Delsarte–Yudin bounds for 32 particles on the sphere S³ with the flat-topped repulsion exp(−(r/1.2)⁴)

N = 32 classical particles lie on the unit sphere in ℝ⁴, and r is the chord between two. The energy E sums exp(−(r/1.2)⁴) over all 496 pairs, and E₀ is its minimum. Particles may coincide.

Bounds are rounded outwards (lower ones down, upper ones up). Gaps and the slack on the trial come from the printed bounds.

Write exp(−(r/1.2)⁴) as f(t), with t = x·y = 1 − r²/2. The zonal polynomials of S³ are P₁ = t, P₂ = (4t² − 1)/3, P₃ = 2t³ − t, P₄ = (16t⁴ − 12t² + 1)/5, P₅ = (16t⁵ − 16t³ + 3t)/3, … By the addition theorem, each structure factor S_k = 1 + (1/16) Σ_pairs P_k(t) is a sum of squares. For h = Σ c_k P_k,
E = 512 c₀ − 16 h(1) + Σ_pairs (f − h) + 16 Σ_(k≥1) c_k S_k,
so E₀ ≥ 512 c₀ − 16 h(1) if h ≤ f and c₁, c₂, … ≥ 0. Numerically f = 0.287 + 0.580 P₁ + 0.339 P₂ − 0.0417 P₃ − 0.136 P₄ − 0.0493 P₅ + 0.00953 P₆ + … The negative P₃ term rules out h = f.

Linear programs find h, and interval arithmetic proves h ≤ f. The dual optimum (uncertified) gives a particle w partners at each contact point t, and its first negative S_k shows the least degree worth trying next.
degree | t (w) with w ≥ 0.01 | f(t) | lower bound | next S_k ≤ −0.002 (k ≤ 20) | seconds
1 | −0.032 (31) | 0.128 | 63.5 | S₂ = −9.3 | 0.04
2 | −1 (3), −0.075 (24.1), 1 (3.8) | 0.0004, 0.108, 1 | 102.974 | – | 0.03

The best of 300 descents puts the particles on 8 sites, to within r = 0.02: 8 sites holding 4. Pairs of sites lie at t = −1 (×4), 0 (×24). Its S_k start 0, 0, 0, 13, 0, 4.6. Its verified energy gives 102.974 ≤ E₀ ≤ 103.821. Random positions average 142.15, so the correlation energy (the amount that the upper bound saves) is 38.33. Relative to the correlation energy, the gap is 105% at degree 1 and 2.2% at 2.

A short certificate is exactly
h = 0.23229 + 0.4998 P₁ + 0.2679 P₂,
with h ≤ f proved on 11 subintervals. It has h(1) = 0.99999 against f(1) = 1, so E₀ ≥ 102.932. Its slack on the trial is 0.889. From unrounded values, the S_k supply under 0.1% of that. The table shares out the rest, assigning the trial's pairs to the nearest local minimum of f − h.
t | P₁, P₂ | f | h | pairs | share of slack
−1 | −1, 1 | 0.00045 | 0.00039 | 64 | 0.4%
−0.075 | −0.075, −0.326 | 0.10761 | 0.10751 | 384 | 99.5%
1 | 1, 1 | 1.00000 | 0.99999 | 48 | 0.1%

The same h gives E₀ ≥ 0.116145N² − 0.499995N for every N.
N | lower | trial's sites × occupancy | upper
30 | 89.53 | 6×4 + 2×3 | 90.63
31 | 96.11 | 7×4 + 1×3 | 97.15
32 | 102.932 | 8×4 | 103.821
33 | 109.98 | 2×5 + 5×4 + 1×3 | 111.44
34 | 117.26 | 2×5 + 6×4 | 118.62

Must particles come close? If all pairs have r ≥ r₀, h ≤ f is only needed there, and degree 20 gives E ≥ 103.067 for r₀ = 0.05, E ≥ 103.395 for r₀ = 0.1 and E ≥ 105.09 for r₀ = 0.2. The last exceeds the upper bound, so every ground state has a pair with r < 0.2.